Classical spins with Kitaev terms on the NbO net, with J₁, J₂ and K₂

The infinite NbO net consists of the integer points (x, y, z) with one or two odd coordinates, with metric R² = x² + y² + z². Each site has a classical unit vector S in three dimensions, and each pair of class 1 has the energy J₁ S·S′ and each pair of class 2 has the energy J₂ S·S′ + K₂ S_γS′_γ. For the separation (x, y, z) from S to S′, n is the shortest integer vector along it, and γ is the axis on which n vanishes.

class | R² | example | pairs per site
1 | 1 | (1,0,0) to (1,1,0) | 2
2 | 2 | (1,0,0) to (0,1,0) | 4

Bound the ground-state energy per site, E₀, for (J₁, J₂, K₂) = (−1, 1, −2), (−5, −3, −2), (1, 2, −3) and (3, −1, −1).

Decimal bounds are rounded outwards (lower ones down, upper ones up). Gaps come from the printed bounds.

The Luttinger–Tisza method relaxes |S| = 1 on every site to ⟨|S|²⟩ = 1 on average. The energy is then a quadratic form in Fourier modes, so E₀ ≥ min λ(k), where λ is the lowest eigenvalue of Λ = ½ Σ M e^(ik·r), summed over the separations r from one sublattice to another, with M the matrix of a bond S·MS′. Here k·r = ux + vy + wz, and the sublattices are those of (0,0,1), (0,1,0) and (1,0,0). The nonzero upper entries are
Λ(1x,2x) = J₁ cos u + 2J₂ cos v cos w + 2K₂ cos v cos w
Λ(1x,3x) = Λ(1z,3z) = J₁ cos v + 2J₂ cos u cos w
Λ(1y,2y) = Λ(1z,2z) = J₁ cos u + 2J₂ cos v cos w
Λ(1y,3y) = J₁ cos v + 2J₂ cos u cos w + 2K₂ cos u cos w
Λ(2x,3x) = Λ(2y,3y) = J₁ cos w + 2J₂ cos u cos v
Λ(2z,3z) = J₁ cos w + 2J₂ cos u cos v + 2K₂ cos u cos v

Symmetric points of the zone, with some exact eigenvalues, are:
k₁ = (0°, 0°, 0°): −J₁ − 2J₂ − 2K₂ (×3), and six more
k₂ = (180°, 0°, 0°): J₁ − 2J₂ − 2K₂ (×3), and six more
k₃ = (90°, 90°, 0°): −J₁ (×3), 0 (×3), J₁ (×3)
k₄ = (90°, 90°, 90°): 0 (×9)

For (−1, 1, −2), the largest singular value of M is 1 in class 1 and 1 in class 2, so term by term E₀ ≥ −2·1 − 4·1 = −6.
In floating point, λ = −3.5616, −4.7720, −1, 0 at the symmetric points. The least found is −4.7720, at k₂. A grid of N steps along each reciprocal period misses at most B(2π/N)²/8, where B sums bounds on Λ's second derivatives in those phases. With B = 21/4, the grids N = 8, 64, 8192 (refined only where needed, in interval arithmetic) each have the least λ = −4.7720, and so prove E₀ ≥ −5.18, −4.7784, −4.7721, in 0.2 s.
Noncoplanar spins, optimized in the 6-site cell with periods (2,0,0), (0,2,0), (0,0,2) (directions not listed), have energies per site, coupling by coupling, of (−0.8460, −1.6919, −2.2341) and E ≤ −4.7720. So −4.7721 ≤ E₀ ≤ −4.7720. Relative to the size of the upper bound, the gaps were 26% (terms) and 0.0021% (Luttinger–Tisza, all from the grid and rounding).

For (−5, −3, −2), the largest singular value of M is 5 in class 1 and 5 in class 2, so term by term E₀ ≥ −2·5 − 4·5 = −30.
Here λ = −24.7699, −5.3723, −5, 0 at the symmetric points. The least found is −24.7699, at k₁. With B = 93/4, the grids N = 8, 64, 8192 each have the least λ = −24.7699, and so prove E₀ ≥ −26.6, −24.798, −24.7700, in 0.2 s.
Noncoplanar spins with periods (1,1,1), (1,−1,1), (−1,1,1), pointing along [−532,599,−599] at (1,0,0); [−599,532,−599] at (0,1,0); [−599,599,−532] at (0,0,1), have energies (−9.9551, −11.9462, −2.8686) and E ≤ −24.7699. So −24.7700 ≤ E₀ ≤ −24.7699. The gaps were 21% (terms) and 0.00040% (Luttinger–Tisza, all from the grid and rounding).

For (1, 2, −3), the largest singular value of M is 1 in class 1 and 2 in class 2, so term by term E₀ ≥ −2·1 − 4·2 = −10.
Here λ = −7.5887, −6, −1, 0 at the symmetric points. The least found is −7.5887, at k₁. With B = 39/4, the grids N = 8, 64, 8192 each have the least λ = −7.5887, and so prove E₀ ≥ −8.35, −7.601, −7.5888, in 0.7 s.
Noncoplanar spins with periods (1,1,1), (1,−1,1), (−1,1,1), pointing along [1363,−1035,−1035] at (1,0,0); [−1035,1363,−1035] at (0,1,0); [−1035,−1035,1363] at (0,0,1), have energies (−0.8750, −3.5002, −3.2135) and E ≤ −7.5887. So −7.5888 ≤ E₀ ≤ −7.5887. The gaps were 32% (terms) and 0.0013% (Luttinger–Tisza, all from the grid and rounding).

For (3, −1, −1), the largest singular value of M is 3 in class 1 and 2 in class 2, so term by term E₀ ≥ −2·3 − 4·2 = −14.
Here λ = −2, −11.3899, −3, 0 at the symmetric points. The least found is −11.3899, at k₂. With B = 39/4, the grids N = 8, 64, 8192 each have the least λ = −11.38987, and so prove E₀ ≥ −12.15, −11.402, −11.3899, in 0.2 s.
Noncoplanar spins, optimized in the 6-site cell with periods (2,0,0), (0,2,0), (0,0,2) (directions not listed), have energies (−5.96761, −3.97841, −1.44385) and E ≤ −11.3898. So −11.3899 ≤ E₀ ≤ −11.3898. The gaps were 23% (terms) and 0.00088% (Luttinger–Tisza, all from the grid and rounding).